Zero-point isotope shift between ⁹Be¹²C⁺ and ⁹Be¹³C⁺

The ⁴Σ⁻ state of ⁹Be¹²C⁺, not rotating and with electron spin ignored, is modelled in cm⁻¹ on the whole line by

H = −10.6121 d²/dx² + V, V = 29070y² + 3100y³ − 800y⁴ − 2800y⁵, y = 1 − e⁻ˣ < 1.

Here x = 1.8(r − 1.589) for a bond length r in Å, and the reduced mass 5.14683 u gives the kinetic coefficient K = 10.6121. V was fitted to CCSD(T)/def2-TZVPP energies from 1.32 to 2.06 Å (rms error 8 cm⁻¹ about its unrounded minimum) and made to keep a single well outside that range; the rounded numbers define H.

For ⁹Be¹³C⁺ (reduced mass 5.323 u) V is the same and K = 10.2609. With E(K) the lowest eigenvalue, bound Δ = E(10.6121) − E(10.2609), and the rms spread of r in ⁹Be¹²C⁺. All claims are about this model, not about experiment.

Bounds, including derived ones and any figure marked "at least", are rounded outwards (lower ones down, upper ones up). Percentages of Δ come from the printed bounds, and ⟨V⟩ is the printed upper bound less the kinetic energy.

Sturm's theorem gives V ≥ 27567(y + 0.00127)² − 0.83, a Morse curve, so at each K used below

E(K) ≥ 1.00127√(27567K) − K/4 − 0.83.

This is 538.0 for ⁹Be¹²C⁺ and 529.1 for ⁹Be¹³C⁺. The state exp(−px − be⁻ˣ) has kinetic energy Kp/2. For ⁹Be¹²C⁺, p = 51.88 and b = 52.3 give 275.2779 and ⟨V⟩ ≈ 277.5062, so E ≤ 552.7841, with energy variance 45.48. For ⁹Be¹³C⁺, p = 52.78 and b = 53.2 give 270.7852 and ⟨V⟩ ≈ 272.8181, so E ≤ 543.6033, with energy variance 43.75. From V ≥ 27700(y + 0.003)² − 5, the next levels are at least 1602 and 1576. Temple's inequality subtracts 45.48/1049.2 and 43.75/1032.4, leaving the lower bounds 552.7407 and 543.5608.

Subtracting gives −6 ≤ Δ ≤ 24 with the Morse bound, which does not even fix the sign. But H is linear in K, so E(K) is concave, and the slope Δ/0.3512 lies between those of chords reaching a distance h further out on either side, to fictitious masses. Errors in E are then multiplied by 0.3512/h, while curvature costs more as h grows. With h = 5, the Morse formula gives E(15.6121) ≥ 652.1 and E(5.2609) ≥ 379.1, so

(652.1 − 552.7841)/5 ≤ Δ/0.3512 ≤ (543.6033 − 379.1)/5, or 6.9 ≤ Δ ≤ 11.6.

The table repeats this with three grades of bound on E, each also calculated at the fictitious masses. The last multiplies the trial state by a sextic in y (4 ms per mass), which gives [552.770921, 552.770923] and [543.590349, 543.590350] for the two real ones.

Δ from | Morse | Temple | Temple, 7 functions
subtraction | [−6, 24] | [9.137, 9.224] | [9.180571, 9.180574]
h = 5 | [6.9, 11.6] | [8.2, 10.9] | [8.2, 10.9]
h = 2 | [5.9, 12.1] | [8.6, 9.8] | [8.7, 9.8]
h = 0.4 | [−5, 22] | [8.98, 9.39] | [9.01, 9.36]
h = 0.1 | [−44, 61] | [8.93, 9.43] | [9.08, 9.29]
h = 0.02 | [−251, 264] | [8.3, 10.0] | [9.09, 9.27]

With the Morse bound, chords at h = 5 narrow the width from 327% of Δ to 51%. With Temple's, subtraction (0.95% of Δ) beats the best chords (4.5%, at h = 0.4). With 7 functions, subtraction (3.3×10⁻⁵% of Δ) beats the best chords (2.0%, at h = 0.02). The table's best ends give 9.180571 ≤ Δ ≤ 9.180574 cm⁻¹. The harmonic rule √29070·(√10.6121 − √10.2609) = 9.267977 is too high by at least 0.087; less the Morse term 0.3512/4 it is 9.180177, too low by at least 0.00039.

The slope dE/dK is ⟨−d²/dx²⟩. Chords to K = 10.6121 ± 0.01, with 11 functions, put it between 25.9142 and 25.9267, so Heisenberg's inequality gives Var x ≥ 1/(4·25.9267). In the other direction, the sum rule Σₙ(Eₙ − E₀)|x₀ₙ|² = 10.6121 gives Var x ≤ 10.6121/(E₁ − E₀). From V ≥ 27900(y + 0.006)² − 20, E₂ ≥ 2650, and Lehmann's method with 10 functions proves E₁ − E₀ ≥ 1091.62. Dividing by the scale 1.8 Å⁻¹, the rms spread of r in ⁹Be¹²C⁺ lies in [5.455, 5.478] pm. A grid solution has 5.467 pm, with 0.80% of the sum rule beyond n = 1 (both uncertified). The harmonic value 5.4300 pm is too low by at least 0.024 pm.

Gaps and ratios use the printed bounds unless stated. Intermediate decimals and uncertified values are each rounded from full precision.